Rydberg blockade on a 17-site patch of the maple-leaf lattice, at detuning Δ = 1.5

17 atoms sit on a triangular grid of spacing 1 (dots are empty):
   1   .   .
 2   3   4   .
   5   6   7
 8   .   9  10
  11  12  13
14  15  16   .
   .  17   .
A radius of 1.9 blockades 54 pairs. No such pair may be doubly excited. In units of half the Rabi frequency, H = −Σ σˣᵢ − Δk on the allowed configurations, where k counts excited atoms and Δ = 1.5. Bound the lowest energy E₀.

Bounds, including those on Hψ/ψ, ⟨k⟩ and the cliques' levels, are rounded outwards (lower ones down, upper ones up). Widths come from the printed bounds.

Keeping the blockade only inside the cliques {1,3,4,5}, {2,6,8}, {7,9,10,13}, {11,12,15,16}, {14,17} enlarges the space, which can only lower the energy. Each clique is then a superatom whose drive grows as √size, with lowest level −(1.5 + √(2.25 + 4×4))/2 > −2.887, −(1.5 + √(2.25 + 4×3))/2 > −2.638 and −(1.5 + √(2.25 + 4×2))/2 > −2.351, so E₀ ≥ −3×2.887 − 2.638 − 2.351 = −13.65.

Off-diagonal elements are ≤ 0, so E₀ ≥ min Hψ/ψ for any ψ > 0 (Barta). The N(k) configurations with k excitations leave at most F(k) atoms free to be excited. Take ψ = 0.8ᵏ. Then Hψ/ψ (last column) is lowest for an excited set that leaves the most free:
k | N | such a set | its free atoms | F | −k/0.8 − 1.5k − 0.8F ≥
0 | 1 | {} | {1…17} | 17 | −13.6
1 | 17 | {1} | {6…17} | 12 | −12.35
2 | 82 | {2,4} | {10…17} | 8 | −11.9
3 | 124 | {2,4,10} | {11,14,15,16,17} | 5 | −12.25
4 | 53 | {2,4,11,17} | {10,13} | 2 | −12.6
5 | 4 | {1,6,11,13,17} | {} | 0 | −13.75
So this ψ gives E₀ ≥ −13.75. From above, ψ = 0.9ᵏ weights the rows by N×0.81ᵏ ≈ 1, 13.8, 53.8, 65.9, 22.8, 1.39. The unrounded weights give ⟨k⟩ ≥ 2.629, so E₀ ≤ −(1.5 + 2/0.9)⟨k⟩ ≤ −9.78.

Now let ψ be any function of k. Barta gives E₀ ≥ −12.46 if every ratio r(k) = ψ(k+1)/ψ(k) has F(k)r(k) ≤ 12.46 − 1.5k − k/r(k−1). Rounding each down:
  r(0) = 12.46/17 → 0.732
  r(1) = (12.46 − 1.5 − 1/0.732)/12 → 0.799
  r(2) = (12.46 − 3 − 2/0.799)/8 → 0.869
  r(3) = (12.46 − 4.5 − 3/0.869)/5 → 0.901
  r(4) = (12.46 − 6 − 4/0.901)/2 → 1.01
and finally 12.46 − 7.5 − 5/1.01 ≈ 0.0095 ≥ 0. This is a tridiagonal eigenproblem with squared off-diagonals (k+1)F(k) = 17, 24, 24, 20, 10. Rayleigh's upper bound replaces F(k) by its mean (k+1)N(k+1)/N(k), giving 17, 2²×82/17 ≈ 19.3, 3²×124/82 ≈ 13.6, 4²×53/124 ≈ 6.84, 5²×4/53 ≈ 1.89.

Barta's and Rayleigh's bounds, each optimized separately, with parameters counted after symmetry and widths relative to the 3.1245 that driving provably gains below −7.5:
  ψ(k), from the two tridiagonal eigenvalues (5 parameters): [−12.4566, −9.9596], 80%
  a factor per excited atom (17 parameters): [−12.8357, −10.5263], 74%
  × a function of k (21 parameters): [−11.8901, −10.5450], 43%
  × a factor per free atom (38 parameters, 0.1 s): [−10.8702, −10.6128], 8.2%
  × pair factors at distance 2 in the blockade graph (88 parameters, 0.3 s): [−10.7130, −10.6206], 3.0%
  eigenvector (all 281 configurations): [−10.6246, −10.6245]

Elsewhere ψ(k) gives [−3.43, −3.19] at Δ = −4, [−8.28, −6.81] at Δ = 0, [−14.21, −11.55] at Δ = 2 and [−100.50, −100.09] at Δ = 20. For large Δ the ends approach −5Δ − 10/Δ and −5Δ − 1.89/Δ.